Replacing the long-range repulsion in an acyclic C₁₂H₁₄ hydrocarbon by a short-range lower bound

The molecule is C₁₂H₁₄, with the SMILES C=CC(=C)C=CC=C(C=C)C=C. Its 12 carbons, numbered in that order, have one π orbital each, and the 11 bonds are 1–2–3–4, 5–6–7–8–9–10, 11–12, 3–5 and 8–11. The Hamiltonian is H = −t Σ hᵢⱼ + U Σ nᵢ↑nᵢ↓ + Σ Vᵢⱼ(nᵢ − 1)(nⱼ − 1), where hᵢⱼ = Σσ (c†ᵢσ cⱼσ + h.c.) hops along a bond. Here t = 2.4 eV and U = 11.26 eV. The geometry is idealized as flat, with bonds of 1.4 Å and 120° angles; 1–2–3–5, 2–3–5–6, 3–5–6–7, 5–6–7–8, 6–7–8–9, 11–8–9–10 and 7–8–11–12 are trans. The last sum has each pair of atoms once. At r Å apart, Vᵢⱼ is Ohno's form U/√(1 + (Ur/14.4)²) rounded to 0.01 eV, which at the shortest distances gives 7.59 eV at 1.40 Å, 5.25 eV at 2.425 Å and 4.68 eV at 2.80 Å.

E₀ is the lowest energy of this finite Pariser–Parr–Pople model with 12 π electrons. How much of the repulsion can a short-range model keep, while staying below it as an operator?

Bounds are rounded outwards (lower ones down, upper ones up), and the uniform repulsion W is rounded down. Errors come from the printed numbers.

Up to one-body terms the repulsion is ½Σᵢⱼ Vᵢⱼnᵢnⱼ, with Vᵢᵢ = U. Some of its rows are:
atom 1: 11.26, 7.59, 5.25, 4.68, 3.67, 2.87, 2.31, 1.95, 1.67, 1.63, 1.92, 1.63
atom 2: 7.59, 11.26, 7.59, 5.25, 5.25, 3.67, 2.87, 2.31, 1.95, 1.92, 2.20, 1.82
atom 3: 5.25, 7.59, 11.26, 7.59, 7.59, 5.25, 3.67, 2.87, 2.31, 2.20, 2.77, 2.20
atom 4: 4.68, 5.25, 7.59, 11.26, 5.25, 4.68, 3.28, 2.77, 2.20, 2.02, 2.87, 2.31
atom 5: 3.67, 5.25, 7.59, 5.25, 11.26, 7.59, 5.25, 3.67, 2.87, 2.77, 3.28, 2.51
atom 6: 2.87, 3.67, 5.25, 4.68, 7.59, 11.26, 7.59, 5.25, 3.67, 3.28, 4.68, 3.28

Put xᵢ = nᵢ − 1, so that Σxᵢ = 0; all eigenvalues below are on such neutral vectors. If V − W is positive semidefinite on them, dropping ½x·(V − W)x can only lower the energy. This is Onsager's argument, and it leaves the repulsion W and a one-body potential. The simpler model's ground state, tried in the full H, also gives an upper bound. A uniform on-site W can be as large as V's least eigenvalue, 1.868 eV, whose charge pattern is (0.03, −0.06, 0.14, −0.07, −0.15, 0.28, −0.40, 0.62, −0.36, 0.17, −0.37, 0.17). With W = 1.86 eV, the dropped term's mean in H's numerical ground state is spread over V's eigenvectors as follows.

eigenvalue v | ⟨x²⟩ along it | ½(v − 1.86)⟨x²⟩
1.868 | 0.7049 | 0.003
2.029 | 0.6635 | 0.056
2.778 | 0.5774 | 0.265
3.331 | 0.6005 | 0.442
3.628 | 0.4998 | 0.442
4.825 | 0.4797 | 0.711
5.881 | 0.2853 | 0.574
7.538 | 0.1647 | 0.468
10.685 | 0.0765 | 0.338
12.031 | 0.1017 | 0.517
23.982 | 0.0368 | 0.407

A small semidefinite program then chooses, for each of three ranges, a W that is positive semidefinite on neutral vectors and makes that mean nearly least, and V − W ⪰ 0 is checked exactly after rounding. The longest-ranged W is not shown. The table has each entry where some W isn't 0.

atom or pair | V | W on-site | W up to one bond
1 | 11.26 | 4.29 | 5.54
2 | 11.26 | 2.06 | 4.19
3 | 11.26 | 0.04 | 4.56
4 | 11.26 | 3.93 | 6.09
5 | 11.26 | 3.24 | 3.03
6 | 11.26 | 1.17 | 3.65
7 | 11.26 | 2.13 | 3.94
8 | 11.26 | 1.53 | 3.43
9 | 11.26 | 0.38 | 4.68
10 | 11.26 | 5.28 | 6.22
11 | 11.26 | 0.79 | 3.99
12 | 11.26 | 5.38 | 6.16
1–2 | 7.59 | 0 | 1.61
2–3 | 7.59 | 0 | 1.34
3–4 | 7.59 | 0 | 1.85
3–5 | 7.59 | 0 | 1.23
5–6 | 7.59 | 0 | 0.52
6–7 | 7.59 | 0 | 1.12
7–8 | 7.59 | 0 | 0.82
8–9 | 7.59 | 0 | 1.12
8–11 | 7.59 | 0 | 0.80
9–10 | 7.59 | 0 | 2.02
11–12 | 7.59 | 0 | 1.78

Each interacting model's energy is certified by Barta's inequality in Lieb's cone of spin-reflection-positive states, in about 6.4 s. The best determinant found, which breaks spin symmetry with |n↑ − n↓| up to 0.51, gives −22.449 eV, which is 1.885 eV above the last row's upper bound. Errors are measured from that bound, as shares of this correlation energy.

W | largest eigenvalue of V − W | dropped term's mean in H's state | Σ⟨nᵢ↑nᵢ↓⟩ in the simpler model | E₀ ≥ | E₀ ≤ | lower bound's error
none (Hartree) | 23.98 | 8.119 | 3.00 | −34.571 | −21.877 | 543%
uniform on-site | 22.12 | 4.223 | 2.58 | −29.383 | −23.229 | 268%
on-site | 21.79 | 3.131 | 2.38 | −28.061 | −23.538 | 198%
up to one bond | 16.81 | 1.368 | 2.24 | −25.871 | −24.115 | 82%
up to two bonds | 12.84 | 0.816 | 2.18 | −25.218 | −24.255 | 47%
all of V | 0.00 | 0.000 | 2.10 | −24.335 | −24.334 | –

Cutting V off in the fluctuations x, while keeping the one-body potential, isn't safe. Taking U alone or U and the bonds' Vᵢⱼ as W leaves least eigenvalues of −9.39 and −10.37 eV in V − W, and gives energies of about −13.866 and −28.965 eV, the first of which is above E₀.